Barta's bound for the Heisenberg model on a 20-site fragment of the simple cubic lattice

For 20 spins 1/2, H = Σ Sᵢ·Sⱼ over 33 bonds: 1–2, 1–7, 2–10, 3–4, 3–6, 4–5, 4–7, 5–8, 6–7, 6–9, 6–15, 7–8, 7–10, 7–16, 8–11, 8–17, 9–10, 9–12, 9–18, 10–11, 10–13, 10–19, 11–14, 11–20, 12–13, 13–14, 15–16, 15–18, 16–17, 16–19, 17–20, 18–19, 19–20. Bound the lowest energy E with total Sᶻ = 0, and the step from E to the lowest energy with Sᶻ = 1.

Bounds are rounded outwards (lower ones down, upper ones up) unless marked “about”. Errors and the step's range come from the printed bounds.

Rotating the sublattice {1,4,6,8,10,12,14,16,18,20} by π about z (Marshall) makes every exchange element −1/2, so E ≥ min Hψ/ψ for any ψ > 0 on the 184,756 configurations with 10 spins down. By Lieb–Mattis the ground state has spin (10 − 10)/2 = 0, so E is its energy. If a counts antiparallel bonds, ψ = 1 has Hψ/ψ = 8.25 − a. As a is at most 33 and averages 33×2×10×10/(20×19) = 330/19, −24.75 ≤ E ≤ −9.118.

Take ψ = tᵃ with t = 1.22. Exchanging an antiparallel bond's spins adds −½t^(the change in a) to the diagonal energy. The worst configuration at 14 of the 26 values of a:
a | configurations | down spins of the worst | Hψ/ψ
33 | 2 | {2,3,5,7,9,11,13,15,17,19} | −8.25 − ½(t⁻² + 4t⁻³ + 6t⁻⁴ + 8t⁻⁵ + 5t⁻⁶ + 2t⁻⁷ + 6t⁻⁸ + t⁻¹⁰) ≥ −14.209
30 | 8 | {2,3,5,7,9,11,12,15,17,19} | −6.75 − ½(t³ + 2t⁻² + 3t⁻³ + 7t⁻⁴ + 7t⁻⁵ + 5t⁻⁶ + t⁻⁷ + 4t⁻⁸) ≥ −13.321
28 | 72 | {2,3,5,7,9,11,13,15,17,18} | −5.75 − ½(t⁵ + t⁻¹ + 3t⁻² + 7t⁻³ + 6t⁻⁴ + 2t⁻⁵ + 4t⁻⁶ + t⁻⁷ + 3t⁻⁸) ≥ −13.208
26 | 266 | {2,4,6,8,9,11,13,15,17,19} | −4.75 − ½(2t² + 3 + 3t⁻¹ + 4t⁻² + 6t⁻³ + 4t⁻⁴ + 3t⁻⁵ + t⁻⁶) ≥ −13.574
25 | 706 | {1,3,5,9,10,11,13,15,17,19} | −4.25 − ½(t⁶ + 2t² + 4t⁻¹ + 8t⁻² + 8t⁻³ + 2t⁻⁴) ≥ −14.369
24 | 1588 | {1,3,5,9,10,11,12,15,17,19} | −3.75 − ½(t⁴ + t² + 2t + 3 + 3t⁻¹ + 5t⁻² + 7t⁻³ + 2t⁻⁴) ≥ −13.610
22 | 5680 | {1,3,5,9,10,11,13,15,17,18} | −2.75 − ½(t⁴ + t³ + 2t² + t + 3 + 7t⁻¹ + 6t⁻² + t⁻³) ≥ −13.524
20 | 16,020 | {2,3,5,9,10,11,13,15,17,18} | −1.75 − ½(t⁸ + t⁴ + t³ + t² + t + 2 + 7t⁻¹ + 5t⁻² + t⁻³) ≥ −13.398
18 | 26,678 | {2,3,8,9,10,11,13,15,17,18} | −0.75 − ½(t⁶ + 2t⁴ + t³ + 2t² + 4t + 4 + 3t⁻¹ + t⁻²) ≥ −13.016
16 | 25,188 | {1,6,7,8,9,12,14,16,17,18} | 0.25 − ½(2t⁶ + t⁵ + t⁴ + 5t² + 2t + 1 + 3t⁻¹ + t⁻²) ≥ −12.513
14 | 12,828 | {1,6,7,8,9,12,14,15,16,17} | 1.25 − ½(2t⁶ + t⁵ + 3t⁴ + 4t² + 2t + 1 + t⁻¹) ≥ −11.829
12 | 3260 | {1,5…9,12,15,16,17} | 2.25 − ½(3t⁶ + 3t⁴ + 2t³ + 2t² + 2t) ≥ −10.544
10 | 488 | {1,2,3,5,6,7,8,15,16,17} | 3.25 − ½(4t⁶ + 3t⁴ + t + 2t⁻¹) ≥ −8.098
8 | 16 | {1,2,3,4,6,7,9,10,12,13} | 4.25 − ½(4t⁶ + 2t⁵ + 2t³) ≥ −6.864
The other values of a give at least −14.292, so E ≥ −14.369.

For comparison, H is the sum of the stars of 2, 3, 4 and 6 bonds around {1,4,6,8,10,12,14,16,18,20}, with the minima −(2 + 2)/4, −(3 + 2)/4, −(4 + 2)/4 and −(6 + 2)/4, so E ≥ −3×1 − 3×1.25 − 3×1.5 − 2 = −13.25.

The eigenvector certifies −11.92202 ≤ E ≤ −11.92201. Barta's and Rayleigh's bounds, each optimized, with parameters counted after symmetry and errors relative to that upper end:
  tᵃ (1 parameter, 0.4 s): −14.362 (20%) and −11.341 (4.9%)
  a factor per bond (13 parameters, 0.8 s): −13.198 (11%) and −11.644 (2.3%)
  + pairs at distance 2 (32 parameters, 2 s): −12.818 (7.5%) and −11.753 (1.4%)
  + all pairs (54 parameters, 4 s): −12.557 (5.3%) and −11.815 (0.90%)
Rayleigh's best t is about 1.329, and at its unrounded value Barta's bound is about −19.9.

With 9 spins down, such functions give [−12.342, −11.516]. So by them alone the singlet–triplet gap lies between −12.342 + 11.815 = −0.527 and −11.516 + 12.557 = 1.041, which doesn't even show its sign. That sector's eigenvector certifies [−11.58394, −11.58393], and the two eigenvectors narrow the difference to [0.33807, 0.33809].